Two-sided bounds on the π ionization energies of acetanilide

Acetanilide, C₈H₉NO, has the SMILES CC(=O)Nc1ccccc1, whose order numbers its heavy atoms. Its heavy atoms are held planar, with these (x, y, z) in Å and their images under x → −x: C1 (0, 0.48, −3.45), C2 (0, −0.31, −2.15), O3 (0, −1.53, −2.13), N4 (0, 0.48, −1.02), C5 (0, 0.10, 0.34), C6 (0, 1.13, 1.29), C7 (0, 0.84, 2.65), C8 (0, −0.49, 3.09), C9 (0, −1.51, 2.14), C10 (0, −1.23, 0.77), H on C1 (0, −0.22, −4.28), H on C1 (0.89, 1.12, −3.52). The other hydrogens lie on the outer bisectors, with N–H = 1.01 Å and C–H = 1.09 Å. π means odd in x. Ĥ is the Coulomb Hamiltonian of 8 of its 12 valence π electrons (64 electrons in all are frozen) in 8 orbitals: π₃² π₄² π₅² π₆² of Hartree–Fock (RHF) in 6-31G, and the lowest 4 of the 5 virtual π combinations closest to the STO-3G space. Its rounded integrals define a finite-basis problem, not the continuum one. Energies are in eV, with totals counted from E(RHF) = −437.344 Eh. The Fock levels are π₃ −13.64 (23% on O3), π₄ −11.89, π₅ −9.18, π₆ −8.32 (27% on C8), π₇ 5.67 (27% on C2), π₈ 6.34 (27% on C7), π₉ 7.55 (30% on C2) and π₁₀ 12.58. Percentages are uncertified weights of orbitals on atoms and, below, of vectors in excitations i → a of the RHF determinant (only the largest are listed).

ψ is the lowest of 1764 ¹A′ states (in Cs). Bound the vertical ionization energies I₁ ≤ I₂ ≤ …, counted within each symmetry, to ²A″ states of C₈H₉NO⁺ in the same orbitals, with trial spaces of up to n + 1 holes and n particles (1h, 2h1p, …) and sharp floors under higher levels. Bounds are rounded outwards. Widths are taken from the printed bounds; other table entries, intermediate steps and diagnostics use unrounded values.

As exceptions, the intervals for I + ε and comparisons between bounds come from the printed numbers. In the tables, the Ritz value θ₁ is an upper bound, and so is rounded up.

A converged Temple bound fixes ψ's energy at −2.0578. Counted from there, Ritz values θ_j are upper bounds on I_j. Let W be the Gram matrix of their residuals, with W₁₁ = σ₁². Let β_m be level m + 1, rounded down after an untimed diagonalization and proved by a Cholesky factorization, so that I_(m+1) ≥ β_m. If θ_m < β_m, the eigenvalues of the m×m matrix θ_j δ_jk − W_jk/√((β_m − θ_j)(β_m − θ_k)) are lower bounds on I₁ to I_m (Lehmann; Temple for m = 1).

²A″ has 2352 states, beginning with 89% π₆ hole, 89% π₅ hole, 79% π₄ hole and 71% π₃ hole, and β₁ = 9.22, β₂ = 11.35 and β₃ = 12.55. The bare π₆ hole has θ = 8.319 + 2.058, and 23% of its variance is from 2h1p terms; its largest part is 12% π₅² π₆ → π₈². At 3h2p, θ₁ = 8.428, θ₂ = 9.329, W₁₁ = 4.444, W₂₂ = 4.073 and |W₁₂| = 0.06619. Temple gives I₁ ≥ 8.428 − 4.444/(9.22 − 8.428) ≈ 2.81. For m = 2 the diagonal is 8.428 − 4.444/2.922 = 6.91 and 9.329 − 4.073/2.021 = 7.31, and the coupling 0.06619/√(2.922×2.021) = 0.0272, so I₁ ≥ 6.90 and I₂ ≥ 7.31.
space | size | ms | θ₁ | σ₁ | I₁ ≥ (m = 1) | I₁ ≥ (m = 2) | I₁ ≥ (m = 3) | I₂ without β₁ | I₃ without β₂
1h | 4 | 11 | 10.38 | 6.46 | – | −334 | – | [−32.44, 11.24] | ≤ 13.95
2h1p | 68 | 7 | 9.69 | 5.63 | – | −24.90 | – | [−9.38, 10.51] | ≤ 12.93
3h2p | 412 | 16 | 8.43 | 2.11 | 2.81 | 6.90 | 5.59 | [7.42, 9.33] | [8.06, 11.53]
4h3p | 1176 | 170 | 8.36 | 1.42 | 6.02 | 7.68 | 7.85 | [8.73, 9.27] | [9.24, 11.42]
5h4p | 1940 | 900 | 8.314 | 0.314 | 8.204 | 8.281 | 8.290 | [9.197, 9.224] | [11.24, 11.36]
6h5p | 2284 | 1100 | 8.3123 | 0.152 | 8.2869 | 8.3047 | 8.3068 | [9.2166, 9.2222] | [11.324, 11.352]
At 6h5p, m = 3 is 4.6 times as tight as Temple.

The best bounds, including those from β, compare with Koopmans' theorem (ε is the Fock level, as rounded) as follows, for the distinct tabulated levels enclosed to within 2 eV:
state | largest part | I | width/I | Koopmans' −ε | I + ε
1 ²A″ | 89% π₆ hole | [8.3068, 8.3123] | 0.066% | 8.32 | [−0.0132, −0.0077]
2 ²A″ | 89% π₅ hole | [9.22, 9.2222] | 0.024% | 9.18 | [0.0400, 0.0422]
3 ²A″ | 79% π₄ hole | [11.35, 11.352] | 0.018% | 11.89 | [−0.540, −0.538]